Choosing moments to bound the energy of a C₁₂H₁₀ hydrocarbon with one square and one hexagon in the extended Hubbard model

The molecule is C₁₂H₁₀, with the SMILES C=CC=C1C=CC2=CC(=C)C2=C1. Its 12 carbons, numbered in that order, have one π orbital each, and the 13 bonds are 1–2–…–10, 11–12, 4–12, 7–11 and 9–11. The Hamiltonian is H = −Σ tᵢⱼhᵢⱼ + U Σ nᵢ↑nᵢ↓ + V Σ (nᵢ − 1)(nⱼ − 1), where hᵢⱼ = Σσ (c†ᵢσ cⱼσ + h.c.) hops along a bond. The hopping tᵢⱼ is 1.1 on 1–2, 3–4, 5–6, 7–8, 9–10 and 11–12, and 0.9 on the other bonds, with U = 3 and V = 0.5 on the bonds.

E₀ is the lowest energy of this finite lattice model with 12 π electrons. Which of nine families of constraints raise a lower bound on it most?

Bounds are rounded outwards (lower ones down, upper ones up), and in the table of candidates, shares between 1.5% and 2% are rounded down. Unless stated otherwise, gaps and percentages come from the printed numbers.

The Hückel levels are ±2.382, ±1.847, ±1.364, ±1.133, ±0.766 and ±0.340, so 12 free electrons close a shell below a gap of 0.680, at a total of −15.66. With the interaction, the best determinant found, which breaks spin symmetry with |n↑ − n↓| up to 0.65, gives E₀ ≤ −8.3462, and a Lanczos vector of spin 0 over 853,776 determinants gives E₀ ≤ −9.5517. Their difference, 1.2055, serves as the correlation energy.

A ground state makes the matrix ⟨A†B⟩ positive semidefinite for A, B in any list of operators, and has ⟨A†(Σnᵢ − 12)⟩ = 0, so the least ⟨H⟩ under these conditions is a lower bound. The first list has 1, cᵢσ, nᵢ, nᵢ↑nᵢ↓, cᵢ↑cᵢ↓, the spins Sᵢ and their adjoints. Averaging over spin rotations and particle–hole conjugation leaves 312 unknown moments, and the bound is −15.6636, which up to rounding is no better than dropping the interaction. No state has the optimal moments found. They make atom 9 empty, single and double with probabilities p₀ = 0.000, p₁ = 1.000 and p₂ = 0.000, for which Cauchy–Schwarz limits √(⟨h₈₉⟩² + ⟨h₉,₁₀⟩² + ⟨h₉,₁₁⟩²) to √(8p₁)(√p₀ + √p₂) = 0.00, yet they have √(0.714² + 1.774² + 0.562²) = 1.99.

At atom 4 the equations of motion are
  [c₄↑, H] = −1.1c₃↑ − 0.9c₅↑ − 0.9c₁₂↑ + 3n₄↓c₄↑ + φc₄↑,
  [n₄↓c₄↑, H] = 3n₄↓c₄↑ + φn₄↓c₄↑ − 1.1(n₄↓c₃↑ − S⁻₄c₃↓ + c†₃↓c₄↑c₄↓) − 0.9(n₄↓c₅↑ − S⁻₄c₅↓ + c†₅↓c₄↑c₄↓) − 0.9(n₄↓c₁₂↑ − S⁻₄c₁₂↓ + c†₁₂↓c₄↑c₄↓),
where φ = 0.5(n₃ − 1) + 0.5(n₅ − 1) + 0.5(n₁₂ − 1) is the potential of the other atoms.
They suggest some of these nine candidates, each taken together with adjoints, spin-rotated images and i ↔ j:
- Hubbard operators: nᵢ↓cᵢ↑ on the 12 atoms
- bond hops: c†ᵢσ cⱼσ′ on the 13 bonds
- spin-dressed electrons: Sᶻᵢcⱼ↑ + S⁻ᵢcⱼ↓ on the 13 bonds
- pair-dressed holes: c†ⱼ↓cᵢ↑cᵢ↓ on the 13 bonds
- electron triples: cᵢ↑cᵢ↓cⱼ↑ on the 13 bonds
- distant spin dressings: Sᶻᵢcₖ↑ + S⁻ᵢcₖ↓ on the 16 pairs i, k two bonds apart
- distant charge dressings: nᵢcₖ↑ on the 16 pairs i, k two bonds apart
- two-site density matrices: ρ ⪰ 0 on the 13 bonds
- stationarity conditions: ⟨[H, A†B]⟩ = 0, true of any eigenstate, for A and B of the form cᵢ↑ or nᵢ↓cᵢ↑

Each round tries every candidate left. The table gives the share of the remaining gap that it closes, and the best is kept. A row ends when its family is kept, and too large means over 3500 moments. We stop after six rounds. Figures for sets whose bounds aren't printed use unrounded values.

candidate | round 1 | round 2 | round 3 | round 4 | round 5 | round 6
Hubbard operators | 71% | 35% | 35%
bond hops | 79%
spin-dressed electrons | 0% | 35%
pair-dressed holes | 43% | 9% | 25% | 22% | 23%
electron triples | 0% | 17% | 14% | 8% | 3% | 5%
distant spin dressings | 0% | 3% | 1.5% | 12% | 18% | too large
distant charge dressings | 0% | <0.1% | 1.9% | 32%
two-site density matrices | 33% | 1% | 10% | 12% | 7% | 1.6%
stationarity conditions | 0% | 0% | 0% | 0% | 3% | 3%

round | added | moments | largest block | seconds for the kept set | E₀ ≥ | gap/correlation energy
1 | bond hops | 734 | 26 | 0.8 | −10.8544 | 108%
2 | spin-dressed electrons | 997 | 38 | 1.0 | −10.3923 | 70%
3 | Hubbard operators | 1210 | 50 | 1.7 | −10.0986 | 45%
4 | distant charge dressings | 2097 | 82 | 6.2 | −9.9229 | 31%
5 | pair-dressed holes | 2987 | 108 | 14 | −9.8383 | 24%
6 | electron triples | 3107 | 108 | 16 | −9.8230 | 23%

The spin-dressed electrons work together with the bond hops: they raise the bound by under 0.001 in round 1, but by 0.4621 in round 2. Once the bond hops are in, the gain from Hubbard operators falls from 4.355 to 0.454. Leaving one family out of the final set multiplies its gap by 2.1 (bond hops), 1.91 (spin-dressed electrons), 1.77 (Hubbard operators), 1.38 (distant charge dressings), 1.33 (pair-dressed holes) and 1.06 (electron triples).

Here are some uncertified moments of the optima found, beside the trial state's. Some spin correlations are left out.

moment | round 1 | round 2 | round 6 | trial state
⟨n₁↑n₁↓⟩ | 0.121 | 0.120 | 0.123 | 0.128
⟨n₂↑n₂↓⟩ | 0.137 | 0.138 | 0.146 | 0.148
⟨n₃↑n₃↓⟩ | 0.127 | 0.130 | 0.135 | 0.146
⟨n₄↑n₄↓⟩ | 0.147 | 0.148 | 0.163 | 0.166
⟨n₅↑n₅↓⟩ | 0.136 | 0.138 | 0.144 | 0.150
⟨h₁₂⟩ | 1.526 | 1.543 | 1.570 | 1.626
⟨h₂₃⟩ | 0.880 | 0.836 | 0.774 | 0.690
⟨h₃₄⟩ | 1.302 | 1.315 | 1.341 | 1.429
⟨h₄₅⟩ | 0.937 | 0.857 | 0.791 | 0.692
⟨h₄,₁₂⟩ | 0.955 | 0.872 | 0.777 | 0.698
⟨S₁·S₂⟩ | – | −0.449 | −0.467 | −0.487
⟨S₂·S₃⟩ | – | −0.141 | −0.149 | −0.101
⟨S₃·S₄⟩ | – | −0.315 | −0.347 | −0.370
⟨S₄·S₅⟩ | – | −0.129 | −0.146 | −0.094

The mean occupations per one-electron orbital, each rounded on its own, are:

level | round 1 | round 2 | round 6 | trial state
−2.382 | 1.975 | 1.952 | 1.943 | 1.939
−1.847 | 1.956 | 1.930 | 1.926 | 1.921
−1.364 | 1.921 | 1.913 | 1.901 | 1.893
−1.133 | 1.932 | 1.915 | 1.882 | 1.875
−0.766 | 1.925 | 1.871 | 1.837 | 1.844
−0.340 | 1.907 | 1.813 | 1.685 | 1.747
0.340 | 0.093 | 0.187 | 0.315 | 0.253
0.766 | 0.076 | 0.129 | 0.164 | 0.156
1.133 | 0.068 | 0.085 | 0.118 | 0.124
1.364 | 0.079 | 0.087 | 0.099 | 0.107
1.847 | 0.044 | 0.070 | 0.074 | 0.079
2.382 | 0.025 | 0.048 | 0.057 | 0.061

With the multipliers checked in interval arithmetic, the families kept give −9.8230 ≤ E₀ ≤ −9.5517. For other values of V, here is the bracket with the first list and Hubbard operators, and the share of it that one more family closes.

V | 0 | 0.375 | 0.75 | 1.5 | 3
E₀ ≤ | −8.808 | −9.353 | −9.979 | −11.696 | −24.530
E₀ ≥ | −9.603 | −10.839 | −12.353 | −16.708 | −29.913
bond hops | 2% | 45% | 61% | 72% | 78%
spin-dressed electrons | 56% | 21% | 6% | 2% | 3%
pair-dressed holes | 8% | 3% | 1% | 1% | 2%
electron triples | 0% | 5% | 5% | 5% | 6%
distant spin dressings | 35% | 14% | 6% | 1% | 2%
distant charge dressings | 7% | 40% | 54% | 66% | 80%
two-site density matrices | 0% | 5% | 5% | 5% | 6%
stationarity conditions | 0% | 0% | 0% | 0% | 0%